Bounds without integrals for a linear rotor in an axial field

(a) A linear rotor has H = L² + V with V = 2 cos²θ, in units of its rotational constant. E₀ is its lowest energy. Enclose E₀ between the extremes of local energies.
(b) As in (a), with V = 10 cos²θ.

Bounds are rounded outwards (lower ones down, upper ones up). Gaps and percentages come from the rounded numbers as printed.

(a) The ground state has no node, so work among functions of θ alone. Here ∇²ψ = ψ″ + ψ′ cot θ, with weight sin θ. With c = cos θ ∈ [−1, 1], V = 2c².

The positive function φ = exp(−∫W dθ) has the local energy U = Hφ/φ = V + div W − W², where div W = W′ + W cot θ. Barta's inequality gives E₀ ≥ inf U. If φ has finite energy, its energy is an average of U, so E₀ ≤ sup U too.

With W = ac sin θ, U = a²c⁴ + (−a² + 3a + 2)c² − a, and inf U is largest near a = −0.607. For W = −(3c/5) sin θ,
  div W = 3/5 − 9c²/5 and W² = 9c²/25 − 9c⁴/25
  U = 9c⁴/25 − 4c²/25 + 3/5
  U − 131/225 = 9c⁴/25 − 4c²/25 + 4/225 = (9/25)(c² − 2/9)² ≥ 0
so E₀ ≥ 131/225 > 0.582.

The same form can make sup U small instead. For W = −(2c/3) sin θ,
  div W = 2/3 − 2c² and W² = 4c²/9 − 4c⁴/9
  U = 4c⁴/9 − 4c²/9 + 2/3
  2/3 − U = 4c²/9 − 4c⁴/9 = (4/9)c²(1 − c²) ≥ 0
so E₀ ≤ 2/3 < 0.667. Here φ is smooth and bounded.

So 0.582 ≤ E₀ ≤ 0.667, a gap of 14% of the zero-point energy. Numerically (uncertified) E₀ ≈ 0.6113. On the same scale the lower bound misses it by 4.8%, and the upper by 9.1%.

(b) With c = cos θ ∈ [−1, 1], V = 10c².

With W = ac sin θ, U = a²c⁴ + (−a² + 3a + 10)c² − a, and inf U is largest near a = −2.20. For W = −(7c/3) sin θ,
  div W = 7/3 − 7c² and W² = 49c²/9 − 49c⁴/9
  U = 49c⁴/9 − 22c²/9 + 7/3
  U − 908/441 = 49c⁴/9 − 22c²/9 + 121/441 = (49/9)(c² − 11/49)² ≥ 0
so E₀ ≥ 908/441 > 2.058.

The same form can make sup U small instead. For W = −(7c/2) sin θ,
  div W = 7/2 − 21c²/2 and W² = 49c²/4 − 49c⁴/4
  U = 49c⁴/4 − 51c²/4 + 7/2
  7/2 − U = 51c²/4 − 49c⁴/4 = c²(51/4 − 49c²/4) ≥ 0
so E₀ ≤ 7/2 = 3.5. Here φ is smooth and bounded.

With W = (bc³ + ac) sin θ, U = b²c⁸ + (2ab − b²)c⁶ + (a² − 2ab + 5b)c⁴ + (−a² + 3a − 3b + 10)c² − a, and inf U is largest near a = −2.26 and b = −0.789. For W = (−39c³/50 − 113c/50) sin θ,
  div W = −39c⁴/10 − 111c²/25 + 113/50 and W² = −1521c⁸/2500 − 7293c⁶/2500 − 791c⁴/500 + 12769c²/2500
  U = 1521c⁸/2500 + 7293c⁶/2500 − 1159c⁴/500 + 1131c²/2500 + 113/50
  U − 113/50 = (1521/2500)c⁴(c² − 1/3)² + (8307/2500)c²(c² − 14/39)² + 787c²/32500 ≥ 0
so E₀ ≥ 113/50 = 2.26.

The same form can make sup U small instead. For W = (−3c³/2 − 12c/5) sin θ,
  div W = −15c⁴/2 − 27c²/10 + 12/5 and W² = −9c⁸/4 − 99c⁶/20 + 36c⁴/25 + 144c²/25
  U = 9c⁸/4 + 99c⁶/20 − 447c⁴/50 + 77c²/50 + 12/5
  62/25 − U = (c² − 1/10)²[(1 − c²)(9c²/4 + 153/20) + 93/400] + 181c²/2000 + 47/40000 ≥ 0
so E₀ ≤ 62/25 = 2.48. Here φ is smooth and bounded.

So 2.260 ≤ E₀ ≤ 2.480, a gap of 9.5% of the zero-point energy. Numerically (uncertified) E₀ ≈ 2.3050. On the same scale the lower bounds 2.058 and 2.260 miss it by 11% and 2.0%, and the upper bounds 3.500 and 2.480 by 52% and 7.6%.